Moment bounds for a linear bridge between formally t₂g² and t₂g⁵ ions

The cluster has eight orbitals and 11 electrons, with model parameters in eV:
- ion A: orbitals xz, yz and xy at ε = −5, with xz raised by 0.3; U = 8, J = 1
- ligand L: orbitals x and y at ε = −6; U = 4, J = 1.2
- ion B: orbitals xz, yz and xy at ε = −25, with xz raised by 0.3; U = 8, J = 1
Each atom has Σ εᵢnᵢ + U Σ nᵢ↑nᵢ↓, plus Kanamori's (U − 5J/2)nᵢnⱼ − 2J Sᵢ·Sⱼ + J(c†ᵢ↑c†ᵢ↓cⱼ↓cⱼ↑ + h.c.) for each pair of its orbitals. The hopping −t Σσ (c†ᵢσ cⱼσ + h.c.) has t = 0.7 for A(xz)–L(x), A(yz)–L(y), B(xz)–L(x) and B(yz)–L(y).

E(S) is this finite model's lowest energy with total spin S, measured from −81.7 eV, the rounded minimum without hopping. Do high-degree operators on single atoms or bilinears between atoms give the better lower bound?

Bounds are rounded outwards (lower ones down, upper ones up). Gaps and percentages come from the printed numbers, and those marked ≤ are rounded up.

Writing n(s) for n electrons with spin s, the interacting atoms have these lowest energies at and near their fillings:
- A: 1(1/2) at −5; 2(0) at −3; 2(1) at −5; 3(1/2) at 3.256; 3(3/2) at 0.3
- L: 2(0) at −9.2; 2(1) at −11.6; 3(1/2) at −12; 4(0) at −12
- B: 4(0) at −62.825; 4(1) at −64.7; 5(1/2) at −64.7; 6(0) at −59.4

Without hopping, a lowest state has 2(1) on A, 4(0) on L and 5(1/2) on B, at −5 − 12 − 64.7. With it, numerical eigenvectors give E(1/2) ≤ −0.3009, E(3/2) ≤ −0.3027 and E(5/2) ≤ 4.2559. For certified lower bounds we minimize ⟨H⟩ over symmetric moments that make ⟨X†Y⟩ positive semidefinite for X and Y in one list for the whole cluster, in a state annihilated by Σnᵢ − 11, by the total Sᶻ − S and S⁺, and by operators that lead to an impossible sector. The list always has 1, c, c† and the bilinears within each atom.

One route adds the bilinears between atoms, which gives the D, Q and G conditions. The other makes each interacting atom's density matrix positive, and adds the spin-½ parts of its cubic operators c†cc, with adjoints, in which just one orbital, a hopping one, appears an odd number of times. For example, with A's orbitals numbered in order, the commutator of c₁↑ with that atom's energy is −4.7c₁↑ + 8n₁↓c₁↑ + 5n₂↑c₁↑ + 6n₂↓c₁↑ − S⁻₂c₁↓ + c†₁↓c₂↓c₂↑ + 5n₃↑c₁↑ + 6n₃↓c₁↑ − S⁻₃c₁↓ + c†₁↓c₃↓c₃↑. Sets that were too large or didn't converge for S = 1/2 are left out.

constraints | moments for each S | seconds | E(1/2) ≥ | E(3/2) ≥ | gap/|E(1/2)|
atomic density matrices | 383, 383 | 0.8 | −0.435 | −0.3759 | 45%
those + cubic | 947, 947 | 3.1 | −0.3267 | −0.3035 | 8.6%
DQG | 678, 678 | 1.8 | −0.3025 | −0.3028 | 0.53%
DQG + atomic density matrices | 803, 803 | 3.0 | −0.3021 | −0.3028 | 0.40%

For the doublet, which hopping takes down to −0.301 eV, the atomic route leaves 16 times the gap that DQG does. The trial states put the doublet 1.8 meV above the quartet, and the table proves at least 0.6 meV. These are some uncertified optimal moments for S = 1/2, each rounded on its own, where a hop is Σσ (c†c + h.c.).

mean of | first row | with cubic | DQG | last row | trial state, symmetrized
electrons in A(xz) | 0.174 | 0.044 | 0.026 | 0.026 | 0.025
electrons in A(yz) | 0.920 | 1.002 | 1.006 | 1.006 | 1.006
electrons in A(xy) | 1.000 | 1.000 | 1.000 | 1.000 | 1.000
electrons in L(x) | 1.942 | 1.955 | 1.959 | 1.959 | 1.959
electrons in L(y) | 1.963 | 1.989 | 1.994 | 1.994 | 1.994
electrons in B(xz) | 1.140 | 1.012 | 1.016 | 1.016 | 1.016
electrons in B(yz) | 1.860 | 1.997 | 2.000 | 2.000 | 2.000
electrons in B(xy) | 2.000 | 2.000 | 2.000 | 2.000 | 2.000
spin squared on A | 2.166 | 2.055 | 2.024 | 2.023 | 2.022
spin squared on B | 0.750 | 0.743 | 0.738 | 0.738 | 0.738
hop A(xz)–L(x) | 0.563 | 0.460 | 0.439 | 0.438 | 0.435
hop A(yz)–L(y) | 0.401 | 0.200 | 0.155 | 0.155 | 0.154
hop L(x)–B(xz) | 0.322 | 0.269 | 0.246 | 0.246 | 0.246
hop L(y)–B(yz) | 0.144 | 0.006 | 0.001 | 0.001 | 0.001
spin product of A and B | −1.061 | −1.000 | −0.984 | −0.984 | −0.984

Scaling every hopping changes the comparison as follows.

S | factor | E(S) ≤ | with cubic | gap | DQG | gap
1/2 | 0.25 | −0.019346 | −0.0204 | 5.4% | −0.019397 | 0.26%
1/2 | 0.5 | −0.07693 | −0.0817 | 6.2% | −0.07718 | 0.32%
1/2 | 2 | −1.1201 | −1.467 | 31% | −1.1328 | 1.1%
1/2 | 4 | −5.1062 | −5.768 | 13% | −5.1893 | 1.6%
3/2 | 0.25 | −0.019354 | −0.019358 | ≤0.03% | −0.019356 | ≤0.02%
3/2 | 0.5 | −0.077054 | −0.077091 | 0.048% | −0.077056 | ≤0.01%
3/2 | 2 | −1.14138 | −1.1628 | 1.9% | −1.14144 | ≤0.01%
3/2 | 4 | −3.9362 | −4.355 | 11% | −3.9449 | 0.22%